The best order of 4 unequal ions in a linear harmonic trap

4 classical particles move on the x axis: 1 of kind A (charge q = 2, trap energy 1.5x²), 2 of kind B (charge q = 3, trap energy x²) and 1 of kind C (charge q = 4, trap energy 2x²). A pair at distance r adds qq′/r. Find the order in the ground state, and enclose its energy E₀.

Bounds, including the cost of other orders, are rounded outwards (lower ones down, upper ones up), and the closest rival's energy down and its slack up. Percentages come from the printed bounds.

Clusters first. Write each trap energy as kx²/2. The k total 11, so Lagrange's identity bounds the trap energy below by Σ_pairs kk′r²/22, and each pair can be minimized alone.
pair | number | energy | best r | minimum
AB | 2 | (3/11)r² + 6/r | 2.224 | 4.0468
AC | 1 | (6/11)r² + 8/r | 1.943 | 6.1766
BB | 1 | (2/11)r² + 9/r | 2.914 | 4.6324
BC | 2 | (4/11)r² + 12/r | 2.546 | 7.0704
So E₀ ≥ 33.04. The sum of a triple's three such pair energies has the minimum (certified as below) BAB 13.274 (×1), BAC 18.306 (×2), BCB 19.979 (×1). Each pair lies in 2 triples, and dividing the total by 2 gives E₀ ≥ 34.93.

In a fixed order each pair energy is convex in x′ − x, so it lies above its tangent at trial positions, a constant force qq′/r². The particles then decouple. With G the net force on one from the others, minimizing kx²/2 − Gx gives E ≥ E_trial − Σ (kx − G)²/(2k) for that whole order. Take BACB at −2.3, −0.8, 0.6, 2.4. For each later particle, a row gives the distance, the pair energy and the force on that particle.
B₁ | 1.5, 4, 2.667 | 2.9, 4.138, 1.427 | 4.7, 1.915, 0.407
A₂ | 1.4, 5.714, 4.082 | 3.2, 1.875, 0.586
C₃ | 1.8, 6.667, 3.704
particle | G | kx | slack
B₁ | −4.501 | −4.6 | 0.0025
A₂ | −2.001 | −2.4 | 0.027
C₃ | 1.805 | 2.4 | 0.044
B₄ | 4.697 | 4.8 | 0.0027
The rows' pair energies sum to 10.053 + 7.589 + 6.667, and the trap adds 12.730. The minimum for BACB is therefore in [36.962, 37.039].

trial for BACB | lower | upper | gap/E₀
equal spacing 1.5 from −2.25, matched to the equilibrium | 34.9 | 37.5 | 7.0%
equilibrium rounded to 0.1 | 36.962 | 37.039 | 0.21%
equilibrium rounded to 0.01 | 37.0192 | 37.0205 | 0.0035%
equilibrium rounded to 0.001 | 37.0201747 | 37.0201824 | 2.1×10⁻⁵%
Measured from the final upper bound, the cluster bounds leave 11% and 5.6%.

The closest rival, BBAC, taken at −2.6, −1, 0.2, 1.6, has the unbalanced forces 0.239, −0.426, 0.25, 0.137, so it can't go below its energy less its slack, 38.894 − 0.073 = 38.821. Certifying all 6 orders (up to reflection) at their equilibria, in interval arithmetic, took under 0.01 s.
rank | order | spacings | E, at least
1 | BACB | 1.50, 1.34, 1.80 | 37.0201805
2 | BBAC | 1.56, 1.23, 1.40 | 38.88
3 | BABC | 1.47, 1.16, 1.51 | 39.68
4 | ACBB | 1.34, 1.54, 1.56 | 40.25
5 | ABCB | 1.15, 1.50, 1.78 | 40.54
6 | ABBC | 1.13, 1.32, 1.49 | 43.37
The first equilibrium's energy is at most 37.0201806. So 37.0201805 ≤ E₀ ≤ 37.0201806, and the ground state is BACB. Any inequivalent order costs at least 1.8 more, about 4.9% of E₀.